Thermal magnetization of the spin-½ Heisenberg antiferromagnet in a field on the quartz net with two types of bond at T = 10

The infinite quartz net has sites A, B and C in each cell (x,y,z). With a bare letter meaning cell 0, the bonds of type 1 are the translates of A–B(−1,0,0), A–C(−1,0,−1) and B–C; those of type 2 are the translates of A–B, A–C(0,−1,−1) and B–C(0,−1,0). Each site has Pauli matrices σ = (X, Y, Z), and H is the sum of σᵢ·σⱼ over bonds of type 1, (1/2) σᵢ·σⱼ over bonds of type 2 and −2 Zᵢ over sites. Bound ⟨Z₁⟩, where spin 1 is on A, in any equilibrium state at temperature T = 10 that has all of H's symmetries.

Bounds are rounded outwards (lower ones down, upper ones up), unless marked "about". Gaps come from the printed numbers.

In equilibrium no local operator a can lower the free energy, which gives the energy–entropy balance ⟨a†[H,a]⟩/T ≥ ⟨a†a⟩ ln(⟨a†a⟩/⟨aa†⟩). The right side is convex, and so at least its tangent (1 + t)⟨a†a⟩ − c⟨aa†⟩ whenever c ≥ eᵗ.

Number the nearby sites 2 = B(−1,0,0), 3 = C(−1,0,−1), 4 = B, 5 = C(0,−1,−1), 6 = C(−1,0,0), 7 = A(−1,0,0), 8 = C(−1,−1,0). Then [H, X₁] = −2iZ₁Y₂ + 2iY₁Z₂ − 2iZ₁Y₃ + 2iY₁Z₃ − iZ₁Y₄ + iY₁Z₄ − iZ₁Y₅ + iY₁Z₅ − 4iY₁ and [H, Z₁] = −2iY₁X₂ + 2iX₁Y₂ − 2iY₁X₃ + 2iX₁Y₃ − iY₁X₄ + iX₁Y₄ − iY₁X₅ + iX₁Y₅, and so on. Symmetry, with complex conjugation, reduces the averages needed below to m₁ = ⟨Z₁⟩, m₂ = ⟨X₁X₂⟩, m₃ = ⟨Z₁Z₂⟩, m₄ = ⟨X₁X₄⟩ and m₅ = ⟨Z₁Z₄⟩. Each inequality is scaled to whole numbers.

For a lower bound:
a = X₂ + iY₂ has ⟨a†a⟩ = 2 − 2m₁, ⟨aa†⟩ = 2 + 2m₁ and ⟨a†[H,a]⟩ = −8 + 20m₁ − 8m₂ − 8m₃ − 4m₄ − 4m₅, and with t = 1/4, c = 9/7 gives −51 + 495m₁ − 56m₂ − 56m₃ − 28m₄ − 28m₅ ≥ 0.
As no m exceeds 1 in size, m₁ ≥ −13/55, about −0.236.

For an upper bound:
a = X₂ − iY₂ has ⟨a†a⟩ = 2 + 2m₁, ⟨aa†⟩ = 2 − 2m₁ and ⟨a†[H,a]⟩ = 8 − 4m₁ − 8m₂ − 8m₃ − 4m₄ − 4m₅, and with t = 1/2, c = 5/3 gives 17 − 101m₁ − 12m₂ − 12m₃ − 6m₄ − 6m₅ ≥ 0.
The positive operator (1 + X₁X₃)(1 + Y₁Y₃) gives 1 + 2m₂ − m₃ ≥ 0.
The positive operator (1 − Z₃)(1 − Z₁) gives 1 − 2m₁ + m₃ ≥ 0.
The positive operator (1 − Z₄)(1 − Z₁) gives 1 − 2m₁ + m₅ ≥ 0.
Added with weights 1, 6, 17, 6, these make 46 − 147m₁ − m₃ − 6m₄ ≥ 0. As no m exceeds 1 in size, m₁ ≤ 53/147, about 0.361.

Imposing this for every a on k connected sites, at 12 equally spaced t up to ±0.6875, with stationarity and positive density matrices on k + 1 sites, is a semidefinite program. Gaps are relative to the last interval's midpoint, 0.147.
k | shapes of k sites | unknown averages | m₁ ≥ | m₁ ≤ | gap | time
1 | 1 | 5 | −0.156 | 0.335 | 334% | 0.06 s
2 | 2 | 27 | 0.101 | 0.187 | 59% | 0.3 s
3 | 4 | 269 | 0.117 | 0.176 | 40% | 11 s

At k = 3, the range is [−1.000, 1.000] without the balance inequalities, [0.115, 0.273] with only the negative t, [0.105, 0.176] with only the positive t, and [0.116, 0.178] with four t up to ±0.5625. Leaving out stationarity changes neither end by as much as 0.001. At other temperatures, with the t spaced to suit, it is [0.044, 0.049] at T = 40, [0.078, 0.094] at T = 20, [0.113, 0.309] at T = 5 and [0.025, 0.452] at T = 5/2.